The bottom of a frustrated band on an infinite decorated chain of four sites per cell

The operator cᵢ† puts a particle on site i. H is the sum of h over all shifts of the site numbers by multiples of 4. Enclose the lowest one-particle energy E₀ for
  (a) h = (−c₁†c₂ − c₁†c₃ + 2c₁†c₆ − c₂†c₃ − c₃†c₄ − c₃†c₆ + h.c.) + c₁†c₁ + 2c₂†c₂ + 2c₃†c₃ + 2c₄†c₄
  (b) h = (2c₁†c₂ − c₁†c₃ + c₁†c₆ − c₂†c₃ − c₃†c₄ + 2c₃†c₆ + h.c.)
  (c) h = (c₁†c₂ + 2c₁†c₃ − c₁†c₆ + 2c₂†c₃ − c₃†c₄ − c₃†c₆ + h.c.) + c₁†c₁ + c₂†c₂ − c₃†c₃ + c₄†c₄
  (d) h = (c₁†c₂ − c₁†c₃ − c₁†c₆ − 2c₂†c₃ − 2c₃†c₄ + c₃†c₆ + h.c.)

Bounds are rounded outwards (lower ones down, upper ones up). Percentages come from the rounded numbers as printed.

(a) For amplitudes that gain a phase z = exp(ik) per cell, H becomes
  [1, −1 + 2z, −1, 0]
  [−1 + 2z⁻¹, 2, −1 − z⁻¹, 0]
  [−1, −1 − z, 2, −1]
  [0, 0, −1, 2]
Making every hopping negative can only lower E₀, as replacing ψ by |ψ| shows. The least ratio Hψ/ψ of any positive ψ is then a lower bound (Barta). With all hoppings negative and z = 1, (7, 7, 5, 2) goes to (−19, −17, −13, −1), so E₀ ≥ −19/7 ≥ −2.72.

With the true signs, and x = cos k in [−1, 1], the leading minors of H + 1.8 are
  2.8
  4x + 5.64 ≥ 1.64, least at x = −1
  11.6x + 14.032 ≥ 2.432, least at x = −1
  40.08x + 47.6816 ≥ 7.6016, least at x = −1
The last is never negative and the others are positive, so by Sylvester's criterion E₀ ≥ −1.8. But det(H + 1.7) = 38.18x + 37.0531 is −1.1269 at x = −1, so a level lies below −1.7.

Hence −1.8 ≤ E₀ ≤ −1.7, a gap of 2.9% of the upper bound's depth below the spectrum's mean (at 7/4). Numerically (uncertified) E₀ ≈ −1.7137, so the lower bound has 86% of the slack.

(b) Now H(z) is
  [0, 2 + z, −1, 0]
  [2 + z⁻¹, 0, −1 + 2z⁻¹, 0]
  [−1, −1 + 2z, 0, −1]
  [0, 0, −1, 0]
With all hoppings negative and z = 1, (4, 5, 4, 1) goes to (−19, −24, −20, −4), so E₀ ≥ −5.

With the true signs, the leading minors of H + 3.7 are
  3.7
  −4x + 8.69 ≥ 4.69, least at x = 1
  −6x + 9.953 ≥ 3.953, least at x = 1
  −18.2x + 28.1361 ≥ 9.9361, least at x = 1
So E₀ ≥ −3.7. But det(H + 3.6) = −17.6x + 17.4416 is −0.1584 at x = 1, so a level lies below −3.6.

Hence −3.7 ≤ E₀ ≤ −3.6, a gap of 2.8% of the upper bound's depth below the spectrum's mean (at 0). Numerically E₀ ≈ −3.6017, so the lower bound has 98% of the slack.

(c) Now H(z) is
  [1, 1 − z, 2, 0]
  [1 − z⁻¹, 1, 2 − z⁻¹, 0]
  [2, 2 − z, −1, −1]
  [0, 0, −1, 1]
With all hoppings negative and z = 1, (5, 6, 8, 2) goes to (−23, −28, −38, −6), so E₀ ≥ −19/4 = −4.75.

With the true signs, the leading minors of H + 3.4 are
  4.4
  2x + 17.36 ≥ 15.36, least at x = −1
  10.4x + 14.064 ≥ 3.664, least at x = −1
  43.76x + 44.5216 ≥ 0.7616, least at x = −1
So E₀ ≥ −3.4. But det(H + 3.3) = 40.14x + 31.7861 is −8.3539 at x = −1, so a level lies below −3.3.

Hence −3.4 ≤ E₀ ≤ −3.3, a gap of 2.6% of the upper bound's depth below the spectrum's mean (at 1/2). Numerically E₀ ≈ −3.3922, so the upper bound has 92% of the slack.

(d) Now H(z) is
  [0, 1 − z, −1, 0]
  [1 − z⁻¹, 0, −2 + z⁻¹, 0]
  [−1, −2 + z, 0, −2]
  [0, 0, −2, 0]
With all hoppings negative and z = 1, (6, 9, 9, 4) goes to (−27, −39, −41, −18), so E₀ ≥ −41/9 ≥ −4.56.

With the true signs, the leading minors of H + 3.7 are
  3.7
  2x + 11.69 ≥ 9.69, least at x = −1
  16.2x + 27.053 ≥ 10.853, least at x = −1
  51.94x + 53.3361 ≥ 1.3961, least at x = −1
So E₀ ≥ −3.7. But det(H + 3.6) = 48.16x + 42.0416 is −6.1184 at x = −1, so a level lies below −3.6.

Hence −3.7 ≤ E₀ ≤ −3.6, a gap of 2.8% of the upper bound's depth below the spectrum's mean (at 0). Numerically E₀ ≈ −3.6826, so the upper bound has 83% of the slack.